Spectral gap of a quantum graph with eleven vertices and 18 wires

The wires are AB, AC, AI, BC, BJ, EG, FJ, FK, GH, HI, HJ of length 1; AE, AJ, BI, CD, DE, DF, DG of length 3. The Hamiltonian is −d²/dx², with ψ continuous and outgoing slopes that add up to zero at each vertex, so λ₁ = 0. Bound the gap λ₂. How far does it rise when two vertices are merged?

Bounds are rounded outwards (lower ones down, upper ones up). Percentages and ratios come from the printed bounds.

Cutting FK disconnects the graph, so rearrangement compares it only with an interval of the same length 32 (Nicaise): λ₂ ≥ π²/1024 ≥ 0.00963.

From above, take ψ linear on each wire, with A = −7, B = −7, C = −5, D = 11, E = 7, F = 0, G = 5, H = −3, I = −7, J = −5, K = 0.

wire | ℓ | ∫ψ′² | ∫ψ | ∫ψ²
AB | 1 | 0 | −7 | 49
AC | 1 | 4 | −6 | 109/3
AE | 3 | 196/3 | 0 | 49
AI | 1 | 0 | −7 | 49
AJ | 3 | 4/3 | −18 | 109
BC | 1 | 4 | −6 | 109/3
BI | 3 | 0 | −21 | 147
BJ | 1 | 4 | −6 | 109/3
CD | 3 | 256/3 | 9 | 91
DE | 3 | 16/3 | 27 | 247
DF | 3 | 121/3 | 33/2 | 121
DG | 3 | 12 | 24 | 201
EG | 1 | 4 | 6 | 109/3
FJ | 1 | 25 | −5/2 | 25/3
FK | 1 | 0 | 0 | 0
GH | 1 | 64 | 1 | 19/3
HI | 1 | 16 | −5 | 79/3
HJ | 1 | 4 | −4 | 49/3
all | 32 | 1004/3 | 1 | 3797/3

With its mean removed, λ₂ ≤ (1004/3)/(3797/3 − 1²/32) = 32128/121501 ≤ 0.2645.

On all such functions, ∫ψ′² − 0.24∫ψ² has the diagonal (2.947, 2.853, 1.933, 0.3733, 1.107, 1.933, 1.933, 2.76, 1.933, 2.853, 0.92) and the off-diagonals −1.04 for ℓ = 1 and −0.4533 for ℓ = 3. Of its pivots 2.95, 2.49, 0.770, 0.106, −2.45, 2.68, 4.04, 2.49, 0.883, 0.940, 0.300, one is negative, so these functions' gap exceeds 0.24. The rest of a general ψ vanishes at the vertices, adds its energy without a cross term, and costs at least π²/9. By Cauchy–Schwarz, 1/λ₂ ≤ 1/0.24 + 9/π², so λ₂ ≥ 0.1969. Dividing the wires into equal elements, the same two arguments give:

length | nodes | lower | upper | width/upper | time
1 | 25 | 0.2287 | 0.2342 | 2.3% | 2 ms
1/2 | 57 | 0.2294 | 0.2309 | 0.65% | 4 ms
1/4 | 121 | 0.22966 | 0.23001 | 0.15% | 10 ms
1/8 | 249 | 0.229713 | 0.229798 | 0.037% | 50 ms

On a wire of length ℓ, a solution of energy k² is fixed by its end values, which allows an exact count. The number of levels below k² is Σ⌊kℓ/π⌋ plus the number of negative Gaussian pivots of the vertex matrix with diagonal Σ cot kℓ and off-diagonals −1/sin kℓ.

Here every kℓ is below π, so only the pivots count.

k | pivots, A to K | count
0.4793 | 6.04, 5.13, 1.51, −0.140, 15.6, 4.81, 6.27, 5.02, 1.39, 2.9×10⁻⁵, 0.576 | 1
0.47931 | 6.04, 5.13, 1.51, −0.140, 15.6, 4.81, 6.27, 5.02, 1.39, −0.0013, 0.592 | 2

The count alone gives 0.2297284 ≤ λ₂ ≤ 0.2297381, and its lower bound is 24 times the first one.

Merging is one constraint, so the new gap lies between λ₂ and λ₃. The same count gives λ₃ ≤ 0.3297, and is repeated for eight of the 55 pairs, starting where the trial ψ differs most.

merged | trial ψ at its vertices | new λ₂ ≥ | new λ₂ ≤ | change of midpoint
A with D | −7, 11 | 0.31837 | 0.31838 | +39%
D with H | 11, −3 | 0.29996 | 0.29997 | +31%
D with F | 11, 0 | 0.25463 | 0.25464 | +11%
A with K | −7, 0 | 0.23566 | 0.23567 | +2.6%
D with G | 11, 5 | 0.24209 | 0.24210 | +5.4%
A with H | −7, −3 | 0.23985 | 0.23986 | +4.4%
A with J | −7, −5 | 0.23176 | 0.23177 | +0.88%
I with J | −7, −5 | 0.23209 | 0.23210 | +1.0%

Among these, the largest rise is 39%, for A with D.